Contact wells on a network of wires

(a) A network has the vertices A, B, wires of lengths AB = 2, and one infinite lead at A. A continuous ψ on it has the energy ∫ψ′² − Σgᵢψ(i)², with g = (−2, 1/2) at the vertices. Enclose the lowest energy E₀.
(b) As in (a), with g = (−2, 3/2).
(c) As in (a), with g = (−2, 2).

Bounds are rounded outwards (lower ones down, upper ones up). Gaps and percentages come from the rounded numbers as printed.

(a) At fixed values v on the wells, the least ∫(ψ′² + κ²ψ²) is κv·Mv. A stretch of length L adds coth κL to M's diagonal at both ends and −1/sinh κL between them, and a half-line adds 1. So E₀ ≥ −κ² exactly when κM − diag g ≥ 0, and as no off-diagonal entry is positive it is enough that κ(Mv)ᵢ ≥ gᵢvᵢ for one positive v. Rational e^κ makes M rational.

κ = ln(5/2) gives (coth, 1/sinh) = (641/609, 200/609) for L = 2. With v = (1, 1),
  (50/29) ln(5/2) ≥ −2, as (Mv)₁ = 1250/609 − 200/609 = 50/29
  (21/29) ln(5/2) ≥ 1/2, as (Mv)₂ = −200/609 + 641/609 = 21/29
so E₀ ≥ −ln²(5/2) > −0.8396.

κ = ln(3/2) gives (coth, 1/sinh) = (97/65, 72/65) for L = 2. With v = (1, 5),
  −(198/65) ln(3/2) ≥ −2, as (Mv)₁ = 162/65 − 72/13 = −198/65
  (413/65) ln(3/2) ≥ 5/2, as (Mv)₂ = −72/65 + 97/13 = 413/65
so E₀ ≥ −ln²(3/2) > −0.1645.

κ = ln(7/5) gives (coth, 1/sinh) = (1513/888, 1225/888) for L = 2. Then v = (1, 6) has Mv = (−4949/888, 7853/888), and κv·Mv = (−4949/888 + 7853/148) ln(7/5) < −2 + 18 = Σgv². So E₀ ≤ −ln²(7/5) < −0.1132.

So −0.1645 ≤ E₀ ≤ −0.1132, a gap of 45% of |E₀|. Numerically (uncertified) E₀ ≈ −0.11418. On the same scale the lower bounds −0.8396 and −0.1645 miss it by 635% and 44%, and the upper by 0.86%.

(b) κ = ln(11/2) gives (coth, 1/sinh) = (14657/14625, 968/14625) for L = 2. With v = (1, 1),
  (242/125) ln(11/2) ≥ −2, as (Mv)₁ = 29282/14625 − 968/14625 = 242/125
  (117/125) ln(11/2) ≥ 3/2, as (Mv)₂ = −968/14625 + 14657/14625 = 117/125
so E₀ ≥ −ln²(11/2) > −2.907.

κ = ln(9/2) gives (coth, 1/sinh) = (6577/6545, 648/6545) for L = 2. With v = (1, 14),
  (810/1309) ln(9/2) ≥ −2, as (Mv)₁ = 13122/6545 − 1296/935 = 810/1309
  (18286/1309) ln(9/2) ≥ 21, as (Mv)₂ = −648/6545 + 13154/935 = 18286/1309
so E₀ ≥ −ln²(9/2) > −2.263.

κ = ln 4 gives (coth, 1/sinh) = (257/255, 32/255) for L = 2. Then v = (0, 1) has Mv = (−32/255, 257/255), and κv·Mv = (257/255) ln 4 < 3/2 = Σgv². So E₀ ≤ −ln²4 < −1.921.

So −2.263 ≤ E₀ ≤ −1.921, a gap of 15% of |E₀|. Numerically (uncertified) E₀ ≈ −2.2410. On the same scale the lower bounds −2.907 and −2.263 miss it by 30% and 0.98%, and the upper by 14%.

(c) κ = ln 8 gives (coth, 1/sinh) = (4097/4095, 128/4095) for L = 2. With v = (1, 1),
  (128/65) ln 8 ≥ −2, as (Mv)₁ = 8192/4095 − 128/4095 = 128/65
  (63/65) ln 8 ≥ 2, as (Mv)₂ = −128/4095 + 4097/4095 = 63/65
so E₀ ≥ −ln²8 > −4.33.

κ = ln 7 gives (coth, 1/sinh) = (1201/1200, 49/1200) for L = 2. Then v = (0, 1) has Mv = (−49/1200, 1201/1200), and κv·Mv = (1201/1200) ln 7 < 2 = Σgv². So E₀ ≤ −ln²7 < −3.78.

So −4.33 ≤ E₀ ≤ −3.78, a gap of 14% of |E₀|. Numerically (uncertified) E₀ ≈ −3.998. On the same scale the lower bound misses it by 8.3%, and the upper by 5.5%.